A lower bound from overlapping impurity models for an acyclic C₁₃H₁₅ anion in the Hubbard model

The neutral parent is C₁₃H₁₅, with the SMILES [CH2]C(=C)C=CC=C([CH2])C=C([CH2])C=C. Its 13 carbons, numbered in that order, have one π orbital each, and the 12 bonds are 1–2–3, 4–5–6–7–8, 9–10–11, 12–13, 2–4, 7–9 and 10–12. The Hamiltonian is H = −t Σ hᵢⱼ + U Σ nᵢ↑nᵢ↓, where hᵢⱼ = Σσ (c†ᵢσ cⱼσ + h.c.) hops along a bond. Here t = 1 and U = 1, so energies are in units of t.

We bound E₀, the lowest energy of this finite lattice model with 14 π electrons, by writing H as small impurity models plus free electrons.

Bounds are rounded outwards (lower ones down, upper ones up). Gaps and their percentages come from the printed numbers.

The Hückel levels are ±2.107, ±1.889, ±1.586, ±1, ±0.691 and 0 (three times), so 14 free electrons leave an open shell, with four in the three orbitals at 0. The best determinant found, which breaks spin symmetry with |n↑ − n↓| up to 0.58, gives −10.996 and a matrix-product state of bond dimension 320 gives E₀ ≤ −11.212. The difference, 0.216, serves as the correlation energy.

Let P be the spin-summed density matrix of free electrons at a temperature τ. For τ = 0.1, the best of seven tried for single atoms, the chemical potential is 0.07 and the occupations, each rounded from its full value, are over 1.99 (×5), 1.33 (×3) and under 0.01 (×5). In P, atom i is tied to just one other orbital, its bath fᵢ ∝ Σ Pᵢⱼcⱼ over j ≠ i. Since n↑n↓ = 0.5(n − 1)² + 0.5(n − 1), we take from H, for each atom, the two-orbital piece 0.5(nᵢ − 1)² − vΣσ(c†ᵢσfᵢσ + h.c.) + a(nᵢ − 1) + b(Σσ f†ᵢσfᵢσ − 1), with fᵢ normalized. What remains has no interaction, and the lowest energies of all the parts add up to a lower bound, although the fᵢ overlap. A piece's lowest energy is taken over all electron numbers. Below, fᵢ is row i of 100P, rounded and without its smallest entries, for the first of the equivalent atoms; v, a and b are tuned; and the slack is the piece's mean in the symmetry-averaged trial state less its bound.

atoms | fᵢ ∝ | v | a | b | energy ≥ | slack
1, 3 | 62c₂ − 17c₅ − 14c₃ − 5c₄ + 5c₆ + 5c₇ − 3c₈ | 0.13 | −0.07 | 0.09 | −0.1174 | 0.066
2 | 62c₁ + 62c₃ + 45c₄ − 12c₆ + 5c₈ + 3c₉ | 0.87 | −0.38 | −0.23 | −1.5127 | 0.023
4 | 68c₅ + 45c₂ − 14c₇ − 10c₆ + 7c₈ − 5c₁ − 5c₃ + 5c₁₀ + 4c₉ − 4c₁₃ − 3c₁₁ | 0.19 | −0.02 | 0.17 | −0.2189 | 0.090
5 | 68c₄ + 65c₆ − 19c₈ − 17c₁ − 17c₃ − 12c₉ + 7c₁₁ | 0.53 | −0.27 | −0.1 | −0.8474 | 0.018
6 | 65c₅ + 48c₇ − 12c₂ − 10c₄ − 9c₁₀ − 7c₈ + 5c₁ + 5c₃ + 5c₁₃ − 4c₉ + 3c₁₁ | 0.21 | −0.04 | 0.16 | −0.2524 | 0.084
7 | 67c₈ + 52c₉ + 48c₆ − 16c₁₁ − 14c₄ + 5c₁ + 5c₃ − 5c₁₂ | 0.64 | −0.19 | −0.06 | −1.0586 | 0.022
8 | 67c₇ − 19c₅ − 16c₁₀ + 11c₁₃ − 9c₉ + 9c₁₁ + 7c₄ − 7c₆ + 5c₂ − 3c₁ − 3c₃ | 0.13 | −0.05 | 0.09 | −0.1158 | 0.070
9 | 55c₁₀ + 52c₇ − 21c₁₃ − 12c₅ − 12c₁₁ − 9c₈ + 4c₄ − 4c₆ + 3c₂ | 0.18 | −0.05 | 0.16 | −0.2031 | 0.078
10 | 71c₁₁ + 55c₉ + 40c₁₂ − 16c₈ − 9c₆ + 5c₄ | 0.56 | −0.2 | −0.1 | −0.9004 | 0.021
11 | 71c₁₀ − 31c₁₃ − 16c₇ − 12c₉ + 9c₈ + 7c₅ − 3c₄ + 3c₆ | 0.15 | −0.04 | 0.06 | −0.1434 | 0.072
12 | 92c₁₃ + 40c₁₀ − 5c₇ | 0.47 | 0.18 | 0.2 | −0.7228 | 0.010
13 | 92c₁₂ − 31c₁₁ − 21c₉ + 11c₈ + 5c₆ − 4c₄ | 0.31 | −0.31 | −0.23 | −0.4207 | 0.013

The 13 pieces add up to at least −6.631. H's one-body matrix less theirs has eigenvalues e = −1.211, −0.863, −0.533, −0.046, 0.116, 0.118 (twice), 0.121, 0.124, 0.262, 0.699, 1.037 and 1.269, and the remainder is Σ e(n − 1) over those orbitals, plus (U/2)(14 − 13) = 0.5. With 14 electrons Σ e(n − 1) is at least −5.813, so E₀ ≥ 0.5 − 5.813 − 6.631 = −11.944. The 13 pieces' slacks add up to 0.633, which is 86% of the 0.732 between this and the upper bound.

With P unrounded, τ sets how far the baths reach. A piece can also be a bond with its baths (orthogonalized to it and each other), any one-body terms and tuned shares of U. Each bound is found and verified in about 0.2 s for atoms and 0.9 s for bonds, and gaps are shares of the correlation energy.

τ | neighbours' share of Σ Pᵢⱼ², i ≠ j | E₀ ≥ from 13 atoms | gap | E₀ ≥ from 12 bonds | gap
0.1 | 91% | −11.915 | 325% | −11.474 | 121%
0.2 | 92% | −11.924 | 330% | −11.475 | 122%
0.3 | 94% | −11.960 | 346% | −11.477 | 123%
0.5 | 97% | −12.043 | 385% | −11.481 | 125%
0.7 | 99% | −12.119 | 420% | −11.495 | 131%
1 | 99% | −12.190 | 453% | −11.519 | 142%
2 | 99.9% | −12.263 | 487% | −11.553 | 158%

At τ = 0.1, the 14 connected triples with their baths (up to six orbitals, 35 s) give E₀ ≥ −11.309, a gap of 45%. Without baths, the bounds and gaps are −13.546 (1081%) for atoms, −12.737 (706%) for bonds, −12.082 (403%) for triples and −11.600 (180%) for connected sets of four. At best, −11.309 ≤ E₀ ≤ −11.212. At other U, the best of those temperatures give:

U | best determinant | E₀ ≤ | τ | E₀ ≥ from atoms | gap | τ | E₀ ≥ from bonds | gap
0.5 | −12.757 | −12.813 | 0.1 | −13.169 | 636% | 0.1 | −12.927 | 204%
2 | −7.643 | −8.373 | 0.5 | −9.778 | 192% | 0.7 | −8.876 | 69%
4 | −2.391 | −3.848 | 1 | −6.077 | 153% | 1 | −4.712 | 59%
8 | 4.022 | 2.572 | 2 | −0.342 | 201% | 2 | 1.251 | 91%